Closed-form bounds for o-terphenyl in the Hubbard model

The molecule is C₁₈H₁₄, with the SMILES c1ccc(-c2ccccc2-c2ccccc2)cc1. Its 18 carbons, numbered in that order, have one π orbital each, and the 20 bonds are 1–2–…–16, 17–18, 1–18, 4–17, 5–10 and 11–16. The Hamiltonian is H = −t Σ hᵢⱼ + U Σ nᵢ↑nᵢ↓, where hᵢⱼ = Σσ (c†ᵢσ cⱼσ + h.c.) hops along a bond. Here t = 1 and U = 8, so energies are in units of t.

We bracket E₀, the lowest energy of this finite lattice model with 18 π electrons, from the bond graph and its spectrum. Working figures are rounded, while bounds come from interval arithmetic.

Bounds are rounded outwards (lower ones down, upper ones up), and working figures to the nearest. Gaps and percentages come from the printed bounds.

The graph is bipartite, with the nine atoms 1, 3, 5, 7, 9, 11, 13, 15 and 17 on one sublattice and nine on the other, so by Lieb's theorem the ground state has spin 0. Its adjacency matrix A has no zero eigenvalues, and the eigenvalues are ±x, where y = x² solves y⁹ − 20y⁸ + 164y⁷ − 721y⁶ + 1870y⁵ − 2970y⁴ + 2892y³ − 1665y² + 513y − 64 = 0. So x = 2.39425, 2.08112, 1.85530, 1.33452, 1.28897, 1 (twice), 0.82429 and 0.61032. Dropping the repulsion gives E₀ ≥ −2Σx ≥ −24.778.

Langer and Mattis's bound splits H − 36 by spin, into two copies of Tσ + 2Σsᵢ(nᵢσ − ½), where Tσ is one spin's hopping and sᵢ = 2nᵢ,−σ − 1 = ±1 is conserved. With s the diagonal matrix of those signs, each is at least −½tr√(A² + 4 − 2(As + sA)). Changing sign on one sublattice reverses only the last term, so by concavity it can be dropped:
E₀ ≥ 36 − tr√(A² + 4) ≈ 36 − 2(3.1197 + 2.8864 + 2.7280 + 2.4044 + 2.3794 + 2×2.2361 + 2.1632 + 2.0911) = −8.4888, and the certified bound is E₀ ≥ −8.489.

Counting closed walks avoids the eigenvalues. From tr A² = 40, Jensen's inequality gives E₀ ≥ 36 − 18√(20/9 + 4) ≥ −8.900. The graph has 20 bonds, 26 two-bond paths, 35 three-bond paths, four three-armed stars and three 6-cycles, so tr A⁴ = 2×20 + 4×26 = 144 and tr A⁶ = 2×20 + 12×26 + 6×35 + 12×4 + 12×3 = 646. The Gauss rule with these moments of y = x² has nodes at the roots of 248y² − 1467y + 1276, 1.0596 and 4.8557, with weights 12.4872 and 5.5128. It can only overestimate √(y + 4), whose fourth derivative is negative, so E₀ ≥ −8.494, which recovers 99% of the 0.411 that Jensen lost.

For upper bounds, let the two spins fill the negative levels of −A with opposite staggered potentials ±Δ. At Δ = 3.7, with ω = √(x² + Δ²), each eigenvalue ±x contributes −x²/ω to the hopping energy and Δ/ω to the total staggered moment.

x | eigenvalues | ω | x²/ω | Δ/ω
2.39425 | 2 | 4.40709 | 1.30073 | 0.83956
2.08112 | 2 | 4.24512 | 1.02024 | 0.87159
1.85530 | 2 | 4.13910 | 0.83162 | 0.89391
1.33452 | 2 | 3.93331 | 0.45278 | 0.94068
1.28897 | 2 | 3.91809 | 0.42404 | 0.94434
1.00000 | 4 | 3.83275 | 0.26091 | 0.96536
0.82429 | 2 | 3.79071 | 0.17924 | 0.97607
0.61032 | 2 | 3.75000 | 0.09933 | 0.98667

The hopping energy is −9.65960, and the moment per atom is m = 0.931504. Each atom's double occupancy is (1 − mᵢ²)/4, and uneven moments only lower the total, so this spin-density wave's repulsion is at most 36(1 − m²) ≈ 4.76281, and E₀ ≤ −4.896. A self-consistent unrestricted determinant reaches −4.901, with |n↑ − n↓| = 0.94 (1, 2, 3, 6, 7, 8, 9, 12, 13, 14, 15, 16, 17, 18) and 0.91 (4, 5, 10, 11) on the atoms in brackets.

A product of singlets puts the six-electron ground state on the hexagons {1, 2, 3, 4, 17, 18}, {5, 6, 7, 8, 9, 10} and {11, 12, 13, 14, 15, 16} (at most −2.0481 each). The other two bonds average to zero, so E₀ ≤ −6.144.

With the product of singlets, −8.489 ≤ E₀ ≤ −6.144, a gap of 38% of that state's binding energy from separate atoms. The ground state is also a trial state at any other U′, with energy E₀ + (U′ − 8)D, where D = Σ⟨nᵢ↑nᵢ↓⟩. Langer and Mattis's bound is −13.213 at U′ = 4 and −3.961 at U′ = 19.5, so (−3.961 + 6.144)/11.5 ≤ D ≤ (−6.144 + 13.213)/4. The mean double occupancy D/18 therefore lies between 0.010 and 0.099.